Relaxation rate of a birth–death process with stimulated and spontaneous emission

A count n = 0, 1, 2, … rises by one at rate b(n) = n(n − 1) + 6(n + 1) (pairwise autocatalysis + stimulated and spontaneous emission) and falls by one at rate d(n) = 6n + 2n(n − 1) (decay + pairwise competition). Bound the generator's gap Δ, with no cut-off on n.

Bounds are rounded outwards (lower ones down, upper ones up), and the constant B in Hardy's inequality is rounded up. Percentages come from the printed bounds.

For any observable f, the differences f(n+1) − f(n) decay under a tridiagonal matrix whose row n is −d(n), a(n) = b(n) + d(n+1), −b(n+1). Constants drop out, so its lowest level is Δ. A positive trial vector with successive ratios v(n) gives Chen's Barta-type bound Δ ≥ inf κ(n), κ = a(n) − d(n)/v(n−1) − b(n+1)v(n).
With v = 1, κ = 2n, and runs 0, 2, 4, 6, 8, 10, …. Its least value is at n = 0, and gives no bound.

From π(n+1)/π(n) = b(n)/d(n+1), the equilibrium π runs 0.250, 0.250, 0.188, 0.125, 0.078, 0.047, 0.027, 0.016, 0.0088, 0.0049, 0.0027, …, with median 1. Hardy's inequality gives Δ ≥ 1/(4B), where B is the largest product of a tail's probability and the resistance Σ1/(πb) between it and the median. From the unrounded π, the largest on each side are 1/b(0) = 1/6 for n = 0 and 0.312 × 0.600 for n ≥ 3. So Δ ≥ 1/(4 × 0.188) ≥ 1.32.

To force κ ≥ x, take p(n) = b(n+1)v(n) from the pivots p(n) = a(n) − x − b(n)d(n)/p(n−1):
n | b | d | a | p at x = 4.6, rounded down | at 4.7, up
0 | 6 | 0 | 12 | 7.4 | 7.3
1 | 12 | 6 | 28 | 13.67 | 13.44
2 | 20 | 16 | 50 | 21.99 | 21.5
3 | 30 | 30 | 78 | 32.47 | 31.44
4 | 42 | 48 | 112 | 45.31 | 43.18
5 | 56 | 70 | 152 | 60.88 | 56.52
6 | 72 | 96 | 198 | 79.86 | 71.01
7 | 90 | 126 | 250 | 103.4 | 85.61
8 | 110 | 160 | 308 | 133.1 | 97.72
9 | 132 | 198 | 372 | – | 99.85
10 | 156 | 240 | 442 | – | 62.34
11 | 182 | 286 | 518 | – | −321.6
As p(8) ≥ b(9), continue with v = 1. Then κ(9 + j) − 4.6 ≥ 2j + 13.4 ≥ 0, so Δ ≥ 4.6. The pivot −321.6 shows that a finite block has a level at or below 4.7, so Δ ≤ 4.7.

The same two tests, with x optimized:
pivots kept | tail v | Δ ≥ | Δ ≤ | width over the best upper bound | seconds
3 | 1 | 2.37 | 6.79 | 95% | 0.02
6 | 1 | 4.21 | 5.16 | 20% | 0.02
9 | 1 | 4.605 | 4.78 | 3.7% | 0.03
13 | 1 | 4.6647 | 4.681 | 0.35% | 0.03
16 | 1 | 4.66839 | 4.6709 | 0.054% | 0.03
19 | 1 | 4.66886 | 4.66925 | 0.0084% | 0.02
22 | 1 | 4.66892 | 4.66899 | 0.0015% | 0.02

So 4.66892 ≤ Δ ≤ 4.66899, a width of 0.0015% of the upper bound. Hardy reaches 28% of that bound. The test function n has ⟨b⟩/Var n ≈ 24.0/4.00, about 1.29 times that bound (uncertified).